Lower bounds from smaller clusters, for charges (+2, +2, −1, −1, −2) of masses (1, 1, 1, 1, 1) in a plane

Five point charges move in a continuous plane, with H = Σ pᵢ²/2mᵢ + Σᵢ<ⱼ qᵢqⱼ/rᵢⱼ and ħ = 1. Particles 1 to 5 have charges +2, +2, −1, −1, −2 and masses 1, 1, 1, 1, 1. E is the bottom of the spectrum, at zero total momentum, with identical particles symmetric in space. Labels such as 13 name groups of particles. Bound E by splitting H.

Bounds are rounded outwards (lower ones down, upper ones up). Gaps, and percentages of them, come from the printed numbers.

If H is split into pieces, E is at least the sum of their ground energies. An attraction −g/r with kinetic energy νk²/2, where the momentum k is conjugate to the separation, has the ground energy −2g²/ν. An isolated pair has ν = 1/mᵢ + 1/mⱼ:
attracting pairs | g | ν | energy alone
13, 14, 23, 24 | 2 | 2 | −4
15, 25 | 4 | 2 | −16

Drop the repulsions (12, 34, 35, 45) and divide each particle's kinetic energy equally among its attractions. Rounded down, the pairs get ν₁₃ = ν₁₄ = ν₁₅ = ν₂₃ = ν₂₄ = ν₂₅ = 5/6, so E ≥ −2[4 × 4/(5/6) + 2 × 16/(5/6)] = −115.200. Better, particle 1 gives 0.12 to 13, 0.13 to 14 and 0.75 to 15; 2 gives 0.13 to 23, 0.12 to 24 and 0.75 to 25; 3 gives 0.5 to 13 and 0.5 to 23; 4 gives 0.5 to 14 and 0.5 to 24; 5 gives 0.5 to 15 and 0.5 to 25. Then ν₁₃ = ν₂₄ = 0.62; ν₁₄ = ν₂₃ = 0.63; ν₁₅ = ν₂₅ = 1.25, and E ≥ −2[2 × 4/0.62 + 2 × 4/0.63 + 2 × 16/1.25] ≥ −102.404.

At zero total momentum p₁ can be eliminated, and any combination Σcₙpₙ with cⱼ − cᵢ = 1 (and c₁ = 0) is conjugate to the separation of i and j. A semidefinite program picks
k₁₃ = 0.38p₂ + p₃ + 0.314p₄ + 0.277p₅, ν₁₃ = 1.062
k₁₄ = 0.38p₂ + 0.314p₃ + p₄ + 0.277p₅, ν₁₄ = 1.062
k₁₅ = 0.654p₂ + 0.477p₃ + 0.477p₄ + p₅, ν₁₅ = 1.62
k₂₃ = −0.38p₂ + 0.62p₃ − 0.066p₄ − 0.103p₅, ν₂₃ = 1.062
k₂₄ = −0.38p₂ − 0.066p₃ + 0.62p₄ − 0.103p₅, ν₂₄ = 1.062
k₂₅ = −0.654p₂ − 0.177p₃ − 0.177p₄ + 0.346p₅, ν₂₅ = 1.62
To three decimals, Σνk² is 1.999p₂² + 1.999p₃² + 1.999p₄² + 1.999p₅² + 1.999p₂·p₃ + 1.999p₂·p₄ + 1.999p₂·p₅ + 1.999p₃·p₄ + 1.999p₃·p₅ + 1.999p₄·p₅, and twice the kinetic energy is 2p₂² + 2p₃² + 2p₄² + 2p₅² + 2p₂·p₃ + 2p₂·p₄ + 2p₂·p₅ + 2p₃·p₄ + 2p₃·p₅ + 2p₄·p₅. Unrounded, the latter minus the former is positive semidefinite. So E ≥ −2[4 × 4/1.062 + 2 × 16/1.62] ≥ −69.638.

A triple can also keep part of a repulsion. Each takes a positive part of the kinetic form, which fixes its three ν (rounded here, with their shares of the isolated values; the rest of each is spent in triples that lack that pair). Its energy is at least inf (hφ)/φ for its Hamiltonian h and any φ > 0 (Barta). Here log φ is a polynomial of 255 terms in compactified distances, and Bernstein expansions verify the infimum. With optimized shares:
134 (and likewise 234): potential −0.42/r₁₃ − 0.42/r₁₄ + 0.5/r₃₄, with ν₁₃ = 0.2885 (14%), ν₁₄ = 0.2885 (14%), ν₃₄ = 0.0732 (3.7%). Its pair 13 alone would have −1.223, and the triple is above −1.3262.
135 (and likewise 145, 235, 245): potential −1.22/r₁₃ − 0.66/r₁₅ + 1/r₃₅, with ν₁₃ = 0.8753 (44%), ν₁₅ = 0.3388 (17%), ν₃₅ = 0.2162 (11%). Its pair 13 alone would have −3.401, and the triple is above −3.4663.
123 (and likewise 124): potential −0.36/r₁₃ − 0.36/r₂₃ + 0.32/r₁₂, with ν₁₃ = 0.3192 (16%), ν₂₃ = 0.3192 (16%), ν₁₂ = 0.0150 (0.75%). Its pair 13 alone would have −0.8120, and the triple is above −1.1326.
125: potential −2.68/r₁₅ − 2.68/r₂₅ + 3.36/r₁₂, with ν₁₅ = 1.248 (62%), ν₂₅ = 1.248 (62%), ν₁₂ = 0.363 (18%). Its pair 15 alone would have −11.51, and the triple is above −12.0301.
So E ≥ −2 × 1.3262 − 4 × 3.4663 − 2 × 1.1326 − 12.0301 ≥ −30.813.

From above, 300 correlated Gaussians give E ≤ −24.647, in ball arithmetic. Relative to that energy:
pieces | E ≥ | gap | seconds
pairs, equal shares | −115.200 | 367% | –
pairs, tuned shares | −102.404 | 315% | –
pairs, mixed momenta | −69.638 | 183% | 0.03
triples | −30.813 | 25% | 220
Thus −30.813 ≤ E ≤ −24.647, from the row for triples. Triples close 86% of the gap that pairs leave.

The rest is uncertified. The triples' own trial energies add up to −30.390, so up to about 6.9% of their gap comes from bounding them, and the rest from the splitting. With the repulsions dropped, the best triples would give about −66.9. In the Gaussian state the repulsion is 11.1 (12), 2.01 (34) and 9.84 (35, 45), or 51% of the pairs' gap of 44.991. Each triple's mean in that state exceeds its bound. The last column is the loss, relative to |E|, of the best splitting without that triple and its copies.
triple | mean | excess, over all copies | loss without it
134 (×2) | −0.7819 | 1.0886 | 7.0%
135 (×4) | −2.6628 | 3.2140 | 46%
123 (×2) | −0.7330 | 0.7992 | 2.5%
125 | −10.9665 | 1.0636 | 34%

The relaxations' optimal ⟨1/r⟩, beside the Gaussian state's:
pairs | coupling | pairs' optimum | triples' optimum | Gaussians
12 | +4 | dropped | 2.1 | 2.77
13, 14, 23, 24 | −2 | 7.53 | 4.1 | 3.12
15, 25 | −4 | 9.88 | 5.8 | 5.90
34 | +1 | dropped | 1.6 | 2.01
35, 45 | +2 | dropped | 2.0 | 2.46